The magnetization curve of the spin-½ Heisenberg J₁–J₃ chain

Each site n ∈ ℤ has a spin Sₙ of length ½ (ħ = 1), and

H = H₀ − h Sᶻ_total, with H₀ = Σₙ [Sₙ·Sₙ₊₁ + 0.5 Sₙ·Sₙ₊₃].

Bound M, the ground state's Sᶻ per site, for h ≥ 0.

Bounds on energies, M and h are rounded outwards (lower ones down, upper ones up). Widths come from the printed bounds.

Let e(h) be the ground-state energy per site. At h = 2, the translates of

K = 0.15 S₁·S₂ + 0.25 S₂·S₃ + 0.2 S₃·S₄ + 0.25 S₄·S₅ + 0.15 S₅·S₆ + 0.15 S₁·S₄ + 0.2 S₂·S₅ + 0.15 S₃·S₆ − 0.2 Sᶻ₁ − 0.4 Sᶻ₂ − 0.4 Sᶻ₃ − 0.4 Sᶻ₄ − 0.4 Sᶻ₅ − 0.2 Sᶻ₆

add up to H. The lowest sectors of K begin at −0.665 for total Sᶻ = 0 (20 states), −0.799 for 1 (15), −0.8 for 2 (6) and −0.625 for 3 (1). So e(2) ≥ −0.8.

Below, L ≤ e comes in the same way from clusters of up to eleven spins, with optimized weights. These are separate certificates, which are not printed, and L(2) = −0.7772 improves on the bound from K. A matrix-product state with ⟨H₀⟩ ≤ ε and magnetization m (both rounded safely) gives e ≤ U = ε − hm, rounded up. Reversing all spins shows that M ≥ 0 for h > 0. A ground state at h is a trial state at h′, so (h′ − h)M ≤ U(h) − L(h′), and the best h′ on each side gives the last column. A cluster certificate proves M = 0.5 for h > 3.001.

h | ε | m | U | L | proved M
0 | −0.5442 | 0 | −0.5442 | −0.56 | within ±0.051
0.25 | −0.5422 | 0.0154 | −0.546 | −0.562 | 0 to 0.072
0.5 | −0.534 | 0.0368 | −0.5524 | −0.57 | 0 to 0.096
0.75 | −0.5159 | 0.0655 | −0.565 | −0.582 | 0.006 to 0.14
1 | −0.4852 | 0.1005 | −0.5857 | −0.6 | 0.03 to 0.17
1.25 | −0.441 | 0.1397 | −0.6156 | −0.631 | 0.06 to 0.21
1.5 | −0.384 | 0.1811 | −0.6556 | −0.668 | 0.11 to 0.25
1.75 | −0.3151 | 0.2236 | −0.7064 | −0.719 | 0.15 to 0.29
2 | −0.2349 | 0.2663 | −0.7675 | −0.7772 | 0.19 to 0.33
2.25 | −0.1439 | 0.3091 | −0.8393 | −0.85 | 0.24 to 0.37
2.5 | −0.0405 | 0.3526 | −0.922 | −0.9296 | 0.28 to 0.41
2.75 | 0.0857 | 0.4007 | −1.0162 | −1.0228 | 0.346 to 0.436
3 | 0.37501 | 0.5 | −1.12499 | −1.12501 | 0.408 to 0.5
3.25 | 0.375 | 0.5 | −1.25 | −1.25 | 0.5

The trial magnetization rises at every step of this grid until it saturates.

At h = 1.5, the rows 1 and 2 give (−0.6 + 0.6556)/0.5 ≤ M ≤ (−0.6556 + 0.7772)/0.5. That interval depends on the cluster as follows. The row S₁…S₆ beats the −0.8 of K on the same cluster, because K has simple weights in place of the optimal ones.

cluster | L(1) | L(2) | M(1.5) | width, as a part of saturation | time
S₁…S₄ | −0.75001 | −0.87501 | 0 to 0.44 | 88% | 0.03 s
S₁…S₅ | −0.683 | −0.82501 | 0 to 0.34 | 68% | 0.03 s
S₁…S₆ | −0.639 | −0.799 | 0.03 to 0.29 | 52% | 0.05 s
S₁…S₇ | −0.627 | −0.796 | 0.05 to 0.29 | 48% | 0.08 s
S₁…S₈ | −0.615 | −0.791 | 0.08 to 0.28 | 40% | 0.3 s
S₁…S₉ | −0.608 | −0.785 | 0.09 to 0.26 | 34% | 0.7 s
S₁…S₁₀ | −0.606 | −0.78 | 0.09 to 0.25 | 32% | 3 s
up to 11 spins | −0.6 | −0.7772 | 0.11 to 0.25 | 28% | 4 s

The rounded table can't prove an exactly flat plateau, but it limits how wide one can be. A state of magnetization M has ⟨H₀⟩ ≥ L + hM for every row of the first table. To be a ground state it must lie at or below every trial energy, which is possible only between the fields listed here for chosen values of M.

M | ⟨H₀⟩ ≥ | lowest h | highest h
0 | −0.56 | 0 | (−0.5159 + 0.56)/0.0655 ≤ 0.68
1/6 | −0.418 | (−0.418 + 0.4852)/(1/6 − 0.1005) ≥ 1.01 | (−0.3151 + 0.418)/(0.2236 − 1/6) ≤ 1.81
1/4 | −0.2772 | (−0.2772 + 0.384)/(0.25 − 0.1811) ≥ 1.55 | (−0.1439 + 0.2772)/(0.3091 − 0.25) ≤ 2.26